Lehmann's bounds on three ¹A′ levels of LiHeH₂⁵⁺ (60° rhombus, R = 1.25 bohr)

Two electrons move in the continuum around fixed nuclei: He, Li, H(1) and H(2) go round a rhombus of side R, whose angle at He is 60°, where R = 1.25. In atomic units Ĥ = h₁ + h₂ + 1/r₁₂, with h = −∇²/2 − 2/r_He − 3/r_Li − 1/r_H(1) − 1/r_H(2). Energies omit the nuclear repulsion, 1/1.25 + 2/1.25 + 2·3/1.25 + 6/1.25 + 2/2.165 ≈ 12.924. The point group is Cs, with He at (0.94, 0, 0), Li at (−0.24, 0.41, 0), H(1) at (−1.18, −0.41, 0) and H(2) at (0, −0.82, 0). In the sector ¹A′ (totally symmetric), the levels are E₀ ≤ E₁ ≤ …, with each multiplet counted once. Enclose the lowest few together.

Energy bounds are rounded outwards (lower ones and ρ down, upper ones up), and certified gaps are rounded up. Heights above E₀ and their percentages come from the printed bounds.

The states of h below −2.11 are counted by the eigenvalues above 1 of its Birman–Schwinger kernel. Expanding that in 1540 Sturmians, with a bound on the rest, shows that eigenvalue number 13 is at most 0.96, so there are only 12: 9×a′ + 3×a″. Gaussian orbitals |i⟩ approximate those, and 3×a″ + 6×a′ more allow for correlation. Bounds on their residuals prove h ≥ Σ eᵢ|i⟩⟨i| − 2.11(1 − P), where P projects on all 21. These are the main ones used below, with their radius about the centre of charge, their mean inverse distance from each kind of centre (which shows where they sit) and their e:

orbital | √⟨r²⟩ | ⟨1/r_He⟩ | ⟨1/r_Li⟩ | ⟨1/r_H(1)⟩ | ⟨1/r_H(2)⟩ | e
1a′ | 0.703 | 0.90 | 2.87 | 0.80 | 0.87 | −7.800
2a′ | 1.08 | 2.01 | 1.12 | 0.55 | 0.91 | −5.393
3a′ | 1.18 | 0.76 | 1.00 | 1.11 | 1.30 | −4.467
4a′ | 1.6 | 0.72 | 0.90 | 1.04 | 0.79 | −3.426
5a′ | 1.7 | 0.77 | 0.81 | 0.61 | 0.73 | −2.928
6a′ | 1.7 | 0.79 | 0.77 | 0.62 | 0.69 | −2.735

Without repulsion a configuration has its bare energy, the sum of its e. A state with an electron outside P is only known to lie above −7.800 − 2.11 = −9.910, a ceiling on every bound from these orbitals. Bazley's projection restores part of the repulsion: by Cauchy–Schwarz, 1/r₁₂ is at least the operator that is (Q r₁₂ Q)⁻¹ on a set Q of configurations and 0 elsewhere, so that replacement lowers every level.

Alone in Q, a configuration is lifted by 1/⟨r₁₂⟩, which is less than its true ⟨1/r₁₂⟩, while the others stay at their bare energies. The lowest few are:

sector | configuration | bare | ⟨r₁₂⟩ | bare + 1/⟨r₁₂⟩ | ⟨1/r₁₂⟩
¹A′ | (1a′)² | −7.800 − 7.800 = −15.600 | 0.7664 | −14.30 | 1.79
¹A′ | 1a′ 2a′ | −7.800 − 5.393 = −13.193 | 1.174 | −12.34 | 1.16
¹A′ | 1a′ 3a′ | −7.800 − 4.467 = −12.267 | 1.249 | −11.47 | 1.04
¹A′ | 1a′ 4a′ | −7.800 − 3.426 = −11.226 | 1.491 | −10.56 | 0.891
¹A′ | (2a′)² | −5.393 − 5.393 = −10.786 | 1.094 | −9.87 | 1.28
¹A′ | 1a′ 5a′ | −7.800 − 2.928 = −10.728 | 1.621 | −10.11 | 0.802
¹A′ | 1a′ 6a′ | −7.800 − 2.735 = −10.535 | 1.723 | −9.95 | 0.778

That projection supplies a ρ ≤ Eₙ. Take the lowest n Ritz functions ψ of K correlated Gaussians, with upper bounds λ and residuals r = (Ĥ − λ)ψ. If their matrix of (Ĥ − x)(Ĥ − ρ) has k negative eigenvalues, then at least k levels lie between x and ρ, so Eₙ₋ₖ > x. That is Lehmann's bound. Even with half its kinetic energy, h is certified to stay above −13.2. So with T the electrons' kinetic energy and any s > 0, Ĥ + c ≥ (T + s)/2 for c = 26.4 + s/2. Dividing the product by Ĥ + c gives a weighted bound, in which (ρ + c)μ takes the place of ‖r‖² when x is near λ, for a certified μ ≥ 2⟨r|(T + s)⁻¹|r⟩. For comparison, "one by one" estimates the gap from applying that to single functions from the top down, each taking as its ρ the better of the result for the level above and Bazley's bound on it.

¹A′ has 15·16/2 (a′⊗a′) + 6·7/2 (a″⊗a″) = 141 configurations. With Q made from the lowest orbitals:

orbitals | size of Q | E₀ ≥ | E₁ ≥ | E₂ ≥ | E₃ ≥
1 | 1 | −14.296 | −13.193 | −12.267 | −11.226
2 | 3 | −14.259 | −12.278 | −12.267 | −11.226
3 | 6 | −14.243 | −12.275 | −11.447 | −11.226
4 | 7 | −14.239 | −12.274 | −11.447 | −11.226
6 | 16 | −14.210 | −12.268 | −11.437 | −10.535
9 | 31 | −14.201 | −12.237 | −11.425 | −10.524
12 | 51 | −14.196 | −12.228 | −11.401 | −10.521
16 | 88 | −14.151 | −12.210 | −11.389 | −10.468
21 | 141 | −14.098 | −12.151 | −11.354 | −10.454

Take n = 3, ρ = −10.454, s = 5 and c = 28.9. In brackets is each Ritz value's gap to its weighted lower bound, with both rounded outwards:

K | λ₀ | λ₁ | λ₂ | seconds
12 | −13.896 (1.497) | −11.961 (2.768) | −11.118 (2.885) | 0.7
24 | −13.959 (0.223) | −12.035 (1.134) | −11.230 (1.613) | 1.5
48 | −13.974 (0.066) | −12.067 (0.228) | −11.276 (0.617) | 3.6
96 | −13.978 (0.016) | −12.075 (0.050) | −11.288 (0.142) | 11
192 | −13.9796 (0.0027) | −12.0766 (0.0084) | −11.290 (0.024) | 37
384 | −13.97985 (0.00034) | −12.0768 (0.0014) | −11.2909 (0.0034) | 150

At K = 384, the certified gaps compare with the estimates from the matrix's diagonal alone:

level | ‖r‖²/(ρ − λ) | unweighted gap | μ(ρ + c)/(ρ − λ) | weighted gap | one by one
E₀ | 0.910/3.52585 ≈ 0.26 | 0.27 | 6.33×10⁻⁵·18.446/3.52585 ≈ 0.00033 | 0.00034 | 0.00056
E₁ | 0.896/1.6228 ≈ 0.55 | 0.56 | 0.000108·18.446/1.6228 ≈ 0.0012 | 0.0014 | 0.0024
E₂ | 0.736/0.8369 ≈ 0.88 | 0.88 | 0.000148·18.446/0.8369 ≈ 0.0033 | 0.0034 | 0.0033

level | leading configurations (uncertified) | best enclosure | height above E₀
E₀ | (1a′)² 95% | [−13.98019, −13.97985] | —
E₁ | 1a′ 2a′ 93% | [−12.0782, −12.0768] | [1.90165, 1.90339] (±0.046%)
E₂ | 1a′ 3a′ 95% | [−11.2943, −11.2909] | [2.68555, 2.68929] (±0.070%)